Adsorbed layer on the rectangular lattice, with V₁, V₂ and Y

The infinite rectangular lattice consists of the integer points (x, y), with metric R² = x² + 2y². Each site has an occupation n = 0 or 1, and H = Σ V nᵢnⱼ + Σ Y nᵢnⱼnₖnₗ, counting each pair once, with couplings labelled by symmetry class. The particles model adatoms on the hollow sites of an fcc(110) face, ignoring any lower symmetry of the substrate. Y acts on every image of the rectangle (0,0), (1,0), (0,1), (1,1) (1 per site).

class | R² | example | pairs per site
1 | 1 | (0,0) to (1,0) | 1
2 | 2 | (0,0) to (0,1) | 1

Bound the least energy per site E₀ at each coverage θ from 0 to 1, for (V₁, V₂, Y) = (5, 1, 1), (3, −1, 1), (12, −3, −1), (8, 3, −3) and (−6, 4, 1).

With spatial averages θ = ⟨n⟩, P = ⟨nᵢnⱼ⟩ and U = ⟨nᵢnⱼnₖnₗ⟩, the energy per site is E = V₁P₁ + V₂P₂ + YU. An inequality that holds in every state of a small cluster can be averaged over all the cluster's symmetry images. That makes it a linear constraint on these moments in any configuration, periodic or not. Below, a, b, c, … are the values on a cluster's sites, in order, and brackets give the classes of their pairs. Coexisting domains of two structures attain the chord between their points (θ, E). Kanamori's method proves a chord to be E₀ by writing E minus the chord as a sum of nonnegative terms.

For (5, 1, 1), E = 5P₁ + P₂ + U. A search of periodic cells suggests these structures, with moments (θ, P₁, P₂, U):
I: the empty lattice; (0, 0, 0, 0); E = 0
II: particles only where x + y ≡ 0 mod 2 (2-site cell); (1/2, 0, 0, 0); E = 0
III: vacancies only where 2x + y ≡ 0 mod 4 (4-site cell); (3/4, 1/2, 1/2, 0); E = 3
IV: the full lattice; (1, 1, 1, 1); E = 7

Chord I–II is exact, as E = 5P₁ + P₂ + U ≥ 0.
On the pair a (0,0), b (0,1) [in class 2], L₁ = ⟨(1−a)(1−b)⟩ = 1 − 2θ + P₂ ≥ 0.
On (0,0), (1,0) [in class 1], L₂ = ⟨(1−a)(1−b)⟩ = 1 − 2θ + P₁ ≥ 0.
Chord II–III is exact, as E − (12θ − 6) = L₁ + 5L₂ + U ≥ 0.
On the rectangle a (0,0), b (1,0), c (0,1), d (1,1), add these lines, whose means follow the arrows:
  a + b + c + d → 4θ
  −(ab + cd) → −2P₁
  −2(ac + bd) → −4P₂
  2abcd → 2U
Over 2⁴ states the least sum is 0, so L₃ = 2θ − P₁ − 2P₂ + U ≥ 0.
Chord III–IV is exact, as E − (16θ − 9) = 3L₁ + 6L₂ + L₃ ≥ 0.

So at chemical potential μ the ground state has θ = 1/2 for 0 < μ < 12 and θ = 3/4 for 12 < μ < 16. A linear program at fixed θ also bounds E₀, starting from the range that the one-site moment leaves each term alone (Fréchet's inequalities). At the θ of II and III these already give E₀ ≥ 0 and 3, which they attain. The L add nothing there.

For (3, −1, 1), E = 3P₁ − P₂ + U. The candidates are:
I: θ = 0, E = 0
V: particles only where x ≡ 0 mod 2 (2-site cell); (1/2, 0, 1/2, 0); E = −1/2
III: θ = 3/4, E = 1
IV: θ = 1, E = 3

Chord I–V is exact, as E + θ = (1/2)L₃ + (7/2)P₁ + (1/2)U ≥ 0.
Chord V–III is exact, as E − (6θ − 7/2) = (7/2)L₂ + (1/2)L₃ + (1/2)U ≥ 0.
Chord III–IV is exact, as E − (8θ − 5) = L₁ + 4L₂ + L₃ ≥ 0.
So θ = 1/2 for −1 < μ < 6 and θ = 3/4 for 6 < μ < 8.

For (12, −3, −1), E = 12P₁ − 3P₂ − U. The candidates are:
I: θ = 0, E = 0
V: θ = 1/2, E = −3/2
IV: θ = 1, E = 8

On the rectangle a (0,0), b (1,0), c (0,1), d (1,1) [ab, cd in class 1; abcd in U], ⟨cd(1−b) + ab(1−d) + abd(1−c) + bcd(1−a)⟩ = 2P₁ − 2U, so L₄ = P₁ − U ≥ 0.
Chord I–V is exact, as E + 3θ = (3/2)L₃ + (5/2)L₄ + 11P₁ ≥ 0.
Chord V–IV is exact, as E − (19θ − 11) = 11L₂ + (3/2)L₃ + (5/2)L₄ ≥ 0.
So θ = 1/2 for −3 < μ < 19. At θ = 1/2 the linear program's bound, with Fréchet's inequalities always kept, drops from −3/2 to −2 without L₄. No other single L matters there.

For (8, 3, −3), E = 8P₁ + 3P₂ − 3U. The candidates are:
I: θ = 0, E = 0
II: θ = 1/2, E = 0
IV: θ = 1, E = 8

Chord I–II is exact, as E = 3L₄ + 5P₁ + 3P₂ ≥ 0.
Chord II–IV is exact, as E − (16θ − 8) = 3L₁ + 5L₂ + 3L₄ ≥ 0.
So θ = 1/2 for 0 < μ < 16. At θ = 1/2 the linear program's bound drops from 0 to −3/2 without L₄. No other single L matters there.

For (−6, 4, 1), E = −6P₁ + 4P₂ + U. The candidates are:
I: θ = 0, E = 0
VI: particles only where y ≡ 0 mod 2 (2-site cell); (1/2, 1/2, 0, 0); E = −3
IV: θ = 1, E = −1

On the sites of L₂, L₅ = ⟨b(1−a)⟩ = θ − P₁ ≥ 0.
Chord I–VI is exact, as E + 6θ = 6L₅ + 4P₂ + U ≥ 0.
On the sites of L₃, add:
  a + b + c + d → 4θ
  −2(ab + cd) → −4P₁
  −(ac + bd) → −2P₂
  2abcd → 2U
Over 2⁴ states the least sum is 0, so L₆ = 2θ − 2P₁ − P₂ + U ≥ 0.
Chord VI–IV is exact, as E − (4θ − 5) = 5L₁ + 4L₅ + L₆ ≥ 0.
So θ = 1/2 for −6 < μ < 4.

The searches whose results were kept took 0.4 s.